The third gap of the optical superlattice 1.5 cos 2x + 1.5 cos 4x − 3 cos 6x

An atom on the infinite line has H = −d²/dx² + V with V = 1.5 cos 2x + 1.5 cos 4x − 3 cos 6x, of period π, in recoil units. Bound the gap between bands 3 and 4.

Bounds are rounded outwards (lower ones down, upper ones up). Percentages, and bounds on the gap for this V, come from the printed numbers.

V is even, so by Floquet theory gap n lies between the levels aₙ and bₙ that grow out of cos nx and sin nx. Here they are a₃ and b₃, of antiperiod π. Subdividing the period proves V ≥ v = −4.53, against −6 from the amplitudes alone.

a₃ is the second level among cos x, cos 3x, cos 5x, …, where
V cos x = 0.75 cos x + 1.5 cos 3x − 0.75 cos 5x − 1.5 cos 7x
V cos 3x = 1.5 cos x − 1.5 cos 3x + 0.75 cos 5x + 0.75 cos 7x − 1.5 cos 9x
V cos 5x = −0.75 cos x + 0.75 cos 3x + 0.75 cos 7x + 0.75 cos 9x − 1.5 cos 11x
Twice the mean of f(H − E)g, for f and g up to cos 5x, is the matrix

  [1.75 − E, 1.5, −0.75]
  [1.5, 7.5 − E, 0.75]
  [−0.75, 0.75, 25 − E]

At E = 7.851 its pivots in Gaussian elimination (exact in sign) are −6.10, 0.0178 and −0.739. As two are negative, min–max gives a₃ < 7.851. On the omitted waves H − E ≥ q² + v − E, where q ≥ 7 is the wave number. So the Schur complement is at least the matrix minus Σ uuᵀ/(q² + v − E), with u each wave's column of couplings. For the lower bound take E = 7.815:

omitted | u | denominator
cos 7x | (−1.5, 0.75, 0.75) | 49 − 4.53 − 7.815 = 36.655
cos 9x | (0, −1.5, 0.75) | 81 − 4.53 − 7.815 = 68.655
cos 11x | (0, 0, −1.5) | 121 − 4.53 − 7.815 = 108.655

The entries that change are
(1, 1): −6.065 − 2.25/36.655 ≈ −6.1263832
(1, 2): 1.5 + 1.125/36.655 ≈ 1.5306916
(1, 3): −0.75 + 1.125/36.655 ≈ −0.7193084
(2, 2): −0.315 − 0.5625/36.655 − 2.25/68.655 ≈ −0.3631184
(2, 3): 0.75 − 0.5625/36.655 + 1.125/68.655 ≈ 0.7510405
(3, 3): 17.185 − 0.5625/36.655 − 0.5625/68.655 − 2.25/108.655 ≈ 17.1407533

The pivots become −6.13, 0.0193 and 0.338. As only one is negative, a₃ ≥ 7.815.

b₃ is the second level among sin x, sin 3x, sin 5x, …, where
V sin x = −0.75 sin x + 2.25 sin 5x − 1.5 sin 7x
V sin 3x = 1.5 sin 3x + 0.75 sin 5x + 0.75 sin 7x − 1.5 sin 9x
V sin 5x = 2.25 sin x + 0.75 sin 3x + 0.75 sin 7x + 0.75 sin 9x − 1.5 sin 11x
Up to sin 5x the matrix is

  [0.25 − E, 0, 2.25]
  [0, 10.5 − E, 0.75]
  [2.25, 0.75, 25 − E]

At E = 10.463 its pivots are −10.2, 0.0370 and −0.170. As two are negative, b₃ < 10.463. For the lower bound take E = 10.411:

omitted | u | denominator
sin 7x | (−1.5, 0.75, 0.75) | 49 − 4.53 − 10.411 = 34.059
sin 9x | (0, −1.5, 0.75) | 81 − 4.53 − 10.411 = 66.059
sin 11x | (0, 0, −1.5) | 121 − 4.53 − 10.411 = 106.059

The entries that change are
(1, 1): −10.161 − 2.25/34.059 ≈ −10.227062
(1, 2): 0 + 1.125/34.059 ≈ 0.033031
(1, 3): 2.25 + 1.125/34.059 ≈ 2.283031
(2, 2): 0.089 − 0.5625/34.059 − 2.25/66.059 ≈ 0.038424
(2, 3): 0.75 − 0.5625/34.059 + 1.125/66.059 ≈ 0.750515
(3, 3): 14.589 − 0.5625/34.059 − 0.5625/66.059 − 2.25/106.059 ≈ 14.542755

The pivots become −10.2, 0.0385 and 0.145. As only one is negative, b₃ ≥ 10.411.

So 2.56 ≤ b₃ − a₃ ≤ 2.648. With other numbers of waves in each sector:

waves | a₃ | b₃ | uncertainty/gap | time
2 | [7.809, 7.868] | [10.39, 10.51] | 6.9% | 3 ms
3 | [7.815, 7.851] | [10.411, 10.463] | 3.4% | 3 ms
4 | [7.815, 7.848] | [10.412, 10.449] | 2.7% | 3 ms
5 | [7.817387, 7.817427] | [10.414819, 10.414895] | 0.0045% | 2 ms
6 | [7.8173888, 7.8173982] | [10.414821, 10.414841] | 0.0011% | 3 ms
7 | [7.8173889, 7.8173935] | [10.4148220, 10.4148275] | 0.00039% | 3 ms

The gap therefore lies in [2.5974285, 2.5974386].

Perturbatively, a₃ − b₃ is about twice the amplitude for scattering from wave number −3 to 3. Keeping only forward steps:
−3 → −1 → 1 → 3: 0.75×0.75×0.75/(8×8) ≈ 0.00659
−3 → −1 → 3: 0.75×0.75/8 ≈ 0.0703
−3 → 1 → 3: 0.75×0.75/8 ≈ 0.0703
−3 → 3: −1.5
Twice their sum is about −2.71, which is 1.04 times the true value.

Changing one amplitude:

amplitude of cos 6x | a₃ − b₃
3 | [3.19, 3.20]
0 | [0.284, 0.285]
−1.5 | [−1.17, −1.16]
−3 | [−2.60, −2.59]
−6 | [−5.45, −5.44]
−9 | [−8.25, −8.24]

The change of sign proves that gap 3 closes for some amplitude between −1.5 and 0.